An infinite doubly bridged ribbon of HgI₂, with a cell of 8 bohr and model ions

The chain runs along x with period a = 8 bohr, and each cell holds Hg at (0, 0, 0) and I at ±(1/2, 3.9, 0), given as (x/a, y, z) with y and z in bohr. The atoms are clamped model ions, with Z = 2, r_c = 1 for Hg, and Z = 7, r_c = 1 for I. They repel as point charges, and attract an electron by −Z[erf(2r/r_c + 2) + erf(2r/r_c − 2)]/2r. Electrons, N = 16 per cell, move in all of three-dimensional space with kinetic energy p²/2 and repulsion 1/r (atomic units). Bound the ground-state energy per cell, e, in the limit of long periodic supercells.

Bounds are rounded outwards (lower ones down, upper ones up). Gaps and percentages come from the printed numbers.

From below. Replace the repulsion by erf(r/s)/r with s = 1.7, which is smaller and has a positive Fourier transform. Its energy then lies above its tangent at any reference charge (Onsager). Neutralize each ion by Gaussian clouds ∝ exp(−r²/w²), with the charges Hg 1.1 (w = 3.1) + 0.9 (w = 3); I 7 (w = 1.9). The electrons become independent, and a cloud of charge q adds q erf(r/√(w² + s²))/r to its ion's potential, which makes it short-ranged:

r | 0.5 | 1 | 2 | 3 | 5
Hg | 0.33 | −0.37 | −0.42 | −0.15 | −0.017
I | 2.0 | −0.55 | −0.93 | −0.22 | −0.0078

The constants per cell are −N/(s√π) = −5.310 for the electrons' self-energy, −17.875 for the clouds', and 0.487 from the leftover repulsions Σqq′ erfc(d/√(w² + w′² + s²))/d between sites at distance d. They come from these pairs, at unrounded d:

pair | d | number per cell | energy
Hg–I | 5.587 | 4 | 0.472
I–I | 7.800 | 1 | 0.003
Hg–Hg | 8.000 | 1 | 0.007
I–I | 8.000 | 2 | 0.005
others | – | – | 4×10⁻⁵

Neumann walls can only lower the levels, so cut space at a centred tube of cross-section 19 × 12. Outside it the potential exceeds −0.0072, so nothing there lies below the Fermi level, −0.200. Each screened ion's potential is negative from the walls on, so adding its mirror images lowers the potential inside and makes it periodic. Those bands are certified with 3624 cosine and plane waves, where a Schur complement for the others costs 0.014, and on 17 k-points, where concavity in k costs 0.0043. With both allowances they sum to at least −4.960, and the occupied ones, with all but the farthest waves' part of that complement, are:

band | parity | near k = 0 | sampled range | electrons | energy
1 | even in y, even in z | −0.566 | −0.566 to −0.558 | 2 | −1.124
2 | odd in y, even in z | −0.558 | −0.558 to −0.552 | 2 | −1.111
3 | even in y, even in z | −0.269 | −0.283 to −0.268 | 2 | −0.545
4 | odd in y, even in z | −0.215 | −0.253 to −0.214 | 2 | −0.463
5 | even in y, even in z | −0.212 | −0.244 to −0.212 | 2 | −0.467
6 | even in y, odd in z | −0.215 | −0.215 to −0.206 | 2 | −0.421
7 | odd in y, even in z | −0.203 | −0.212 to −0.203 | 2 | −0.416
8 | odd in y, odd in z | −0.207 | −0.207 to −0.200 | 2 | −0.407
The energies total −4.954. Concavity, the farthest waves and rounding take off another 0.006.

From above. Take Bloch orbitals that vanish on the walls (3168 waves, periodic parts frozen around each of 6 k-points). Confining the electric field to the tube can only raise its energy (Thomson), which bounds the electrostatics by an Ewald sum over mirror images, whose cores only repel. The freezing damps exchange at separation r by no more than a factor 1 − (r/26)², and what lies beyond is negative and dropped.

trial state | kinetic | ions and Hartree ≤ | exchange ≤ | e ≤ | time
unpolarized | 6.707 | −25.868 | −4.407 | −23.56 | 7 s

The lower bound depends on the clouds as follows, each with its own s. The sums list the three constants in the order above, and gaps are relative to the trial state's exchange energy.

clouds | s | constants + bands | e ≥ | gap to −23.56, over 4.407 | time
points (w = 0) | 2.6 | −3.472 − 22.134 + 0.024 − 4.985 | −30.57 | 159% | 4 s
Hg 2 (w = 3); I 7 (w = 1.9) | 1.7 | −5.310 − 17.883 + 0.463 − 4.928 | −27.66 | 93% | 4 s
Hg 1.1 (w = 3.1) + 0.9 (w = 3); I 7 (w = 1.9) | 1.7 | −5.310 − 17.875 + 0.487 − 4.960 | −27.66 | 93% | 4 s

At fixed clouds, s trades two losses, measured here in the best trial state: the dropped repulsion erfc(r/s)/r, mirror images included, and the energy of the density's fluctuations about its mean.

s | dropped repulsion | fluctuations | constants + bands | e ≥
0.77 | 0.400 | 7.67 | −11.723 − 20.295 + 0.325 − 1.048 | −32.75
1.2 | 0.960 | 3.83 | −7.523 − 19.292 + 0.382 − 2.192 | −28.63
1.7 | 1.88 | 2.06 | −5.310 − 17.875 + 0.487 − 4.960 | −27.66
2.1 | 2.76 | 1.37 | −4.299 − 16.683 + 0.609 − 7.710 | −28.09
2.5 | 3.73 | 0.959 | −3.611 − 15.517 + 0.769 − 10.612 | −28.98

The walls can also be moved in. The spreads are the electrons' uncertified rms y and z.

tube | potential outside ≥ | e ≥ (Neumann) | spread | e ≤ (Dirichlet) | spread
15 × 8 | −0.15 | −27.89 | 4.03, 1.45 | −23.27 | 3.88, 1.33
17 × 10 | −0.033 | −27.69 | 3.98, 1.42 | −23.52 | 3.93, 1.41
19 × 12 | −0.0072 | −27.66 | 3.96, 1.40 | −23.56 | 3.95, 1.44

So −27.66 ≤ e ≤ −23.56, a gap of 0.256 per electron. Per cell it is 93% of the trial exchange energy and 17% of the upper bound's size. Narrowing the tube to 15 × 8 costs 0.23 below and 0.29 above. At s = 1.7 the two losses make up 45.9% and 50.2% of the gap, and the band sum's allowances 0.4%, which leaves 3.5% for the rest.